The 2pσ level of Be³⁺ beside an antiproton at R = 3 bohr

An electron in ℝ³ has H = −½Δ − 4/r_A + 1/r_B in atomic units, with A and B fixed 3 apart. In ξ = (r_A+r_B)/3 and η = (r_B−r_A)/3, 2pσ has axial angular momentum m = 0, no node in ξ and one node in η. We enclose the 2pσ eigenvalue E.

Bounds are rounded outwards (lower ones down, upper ones up). Gaps and percentages come from the printed numbers, unless stated otherwise.

At R = 0 the level is the 2p state of charge 3, at −9/8. At large R, 2pσ becomes A's n = 2 parabolic state with n₁ = 0, n₂ = 1, at −2. The multipole series −2 + 1/R + 3/(4R²) + 3/(8R³) estimates −1.569, without proof.

With E = −(2/9)p², 2r_Ar_B(H−E) splits into
X = −∂(ξ²−1)∂ + p²(ξ²−1) − 9ξ on ξ > 1 and Y = −∂(1−η²)∂ + p²(1−η²) − 15η on |η| < 1.
Let α be X's lowest eigenvalue, and β Y's second. Both grow with p, and they cancel at the p of 2pσ. So any p and λ with α ≥ λ ≥ −β prove E ≥ −(2/9)p², and the reverse inequalities prove the reverse.

For a lower bound take p = 2.68 and λ = −4.37, and put ν = 9/2p = 225/134 and x = 5.36(ξ−1). Expand in Laguerre functions, f = e^(−x/2) Σ cₖLₖ(x). X is the diagonal 10.72(k+1/2) − ν(ν−1) − 9, plus D†D with D = x d/dx + x/2 − 91/134. D†D is a sum of squares that link neighbouring k. Dropping the squares that reach k ≥ 2 can only lower X + 4.37. It leaves a diagonal tail ≥ 21.0 and this form, exact in the proof and rounded here:
−0.4103c₀² + 10.31c₁² + (0.6791c₀ + c₁)².
Gaussian elimination, here and below on the exact form, gives the pivots 0.0509 (c₀), 2.25 (c₁). Each negative one counts an eigenvalue under λ, and with no negative pivot, α ≥ −4.37.

On series Σ (2l+1)uₗPₗ(η) of Legendre polynomials, Y − 4.37 has the form Σ [(2l+1)(l²+l−19.37)uₗ² + 15(l+1)(uₗ−uₗ₊₁)² + 7.1824(l+1)(l+2)(uₗ−uₗ₊₂)²/(2l+3)]. Dropping the squares that reach l ≥ 7 leaves a tail ≥ 36.63 and this symmetric 7×7 band matrix:
l | diagonal | to l+1 | to l+2 | pivot
0 | 0.4183 | −15 | −4.788 | 0.418
1 | 1.509 | −30 | −8.619 | −536
2 | 25.25 | −45 | −12.31 | 46.3
3 | 77.99 | −60 | −15.96 | 40.5
4 | 172.6 | −75 | −19.59 | 44.3
5 | 297.9 | −90 | – | 52.0
6 | 403.8 | – | – | 41.5
With one negative pivot, β ≥ 4.37 and E ≥ −(2/9)(2.68)² ≥ −1.597.

For an upper bound keep every square, but set the coefficients with k ≥ 2 or l ≥ 7 to zero, which can only raise α and β. At p = 2.66, λ = −4.4 and ν = 225/133, X + 4.4 gives
−0.4502c₀² + 10.19c₁² + (0.6917c₀ + c₁)² + (−0.3083c₁)²,
which is about −0.51 at (c₀, c₁) = (11, −1), so α < −4.4. Y − 4.4 gives Σ [(2l+1)(l²+l−19.4)uₗ² + 15(l+1)(uₗ−uₗ₊₁)² + 7.0756(l+1)(l+2)(uₗ−uₗ₊₂)²/(2l+3)]:
l | diagonal | to l+1 | to l+2 | pivot
0 | 0.3171 | −15 | −4.717 | 0.317
1 | 1.291 | −30 | −8.491 | −708
2 | 24.85 | −45 | −12.13 | 45.1
3 | 77.41 | −60 | −15.72 | 38.5
4 | 171.8 | −75 | −19.30 | 36.6
5 | 320.2 | −90 | – | 18.0
6 | 534.5 | – | – | −638
With 2 negative pivots, β < 4.4 and E < −1.572.

Keeping N Laguerre and L Legendre terms, and tuning p, gives these bounds on E. The spreads are the distances between the two bounds on α, and on β, at the true p.
N | L | α spread | β spread | lower | upper | gap/(−E) | time
0 | 0 | – | – | −26.3 | none | – | 6 ms
2 | 3 | 0.0004 | 12 | −7.70 | −0.86 | 432% | 9 ms
2 | 5 | 0.0004 | 2 | −2.02 | −1.50 | 33% | 7 ms
2 | 7 | 0.0004 | 0.06 | −1.593 | −1.580 | 0.82% | 7 ms
2 | 9 | 0.0004 | 0.0002 | −1.58184 | −1.58171 | 0.0082% | 8 ms
3 | 11 | 4×10⁻⁶ | 3×10⁻⁷ | −1.58173257 | −1.58173177 | 5.1×10⁻⁵% | 8 ms
4 | 11 | 9×10⁻⁸ | 3×10⁻⁷ | −1.581731990 | −1.581731910 | 5.1×10⁻⁶% | 8 ms
The first row, with no squares, solves 2p + 4.5/p − 20.25/p² = 22. With long cuts but one whole group of squares omitted, the bound is −8.53 without 15(1−η) (439% too low), −4.69 without p²(1−η²) (197% too low) and −1.658 without D†D (4.8% too low). The estimate −1.569 was 0.80% too high.

Uncertified, the eigenfunctions of X and Y for 2pσ have ⟨ξ⟩ = 1.211, ⟨ξ²⟩ = 1.511, ⟨η⟩ = 0.516 and ⟨η²⟩ = 0.374. So ⟨1/r_A⟩ = (2/3)(1.211 + 0.516)/(1.511 − 0.374) = 1.01, ⟨1/r_B⟩ = (2/3)(1.211 − 0.516)/(1.511 − 0.374) = 0.408. Their unrounded values give ⟨−½Δ⟩ = 2.06 and, by the virial theorem, dE/dR = −0.16.

Changing the number of ξ nodes from 0, cuts that reach a gap of 0.01% before rounding give:
level | ξ, η nodes | p | N | L | E
2pσ | 0, 1 | 2.7 | 2 | 9 | [−1.5819, −1.5817]
3pσ | 1, 1 | 1.7 | 4 | 8 | [−0.62809, −0.62805]
4pσ | 2, 1 | 1.2 | 5 | 8 | [−0.33318, −0.33316]
5pσ | 3, 1 | 0.96 | 7 | 8 | [−0.20593, −0.20592]
6pσ | 4, 1 | 0.79 | 11 | 8 | [−0.13976, −0.13975]
Written as −9/(2(n−δ)²), their midpoints have the quantum defects δ ≈ 0.313, 0.323, 0.325, 0.325 and 0.326.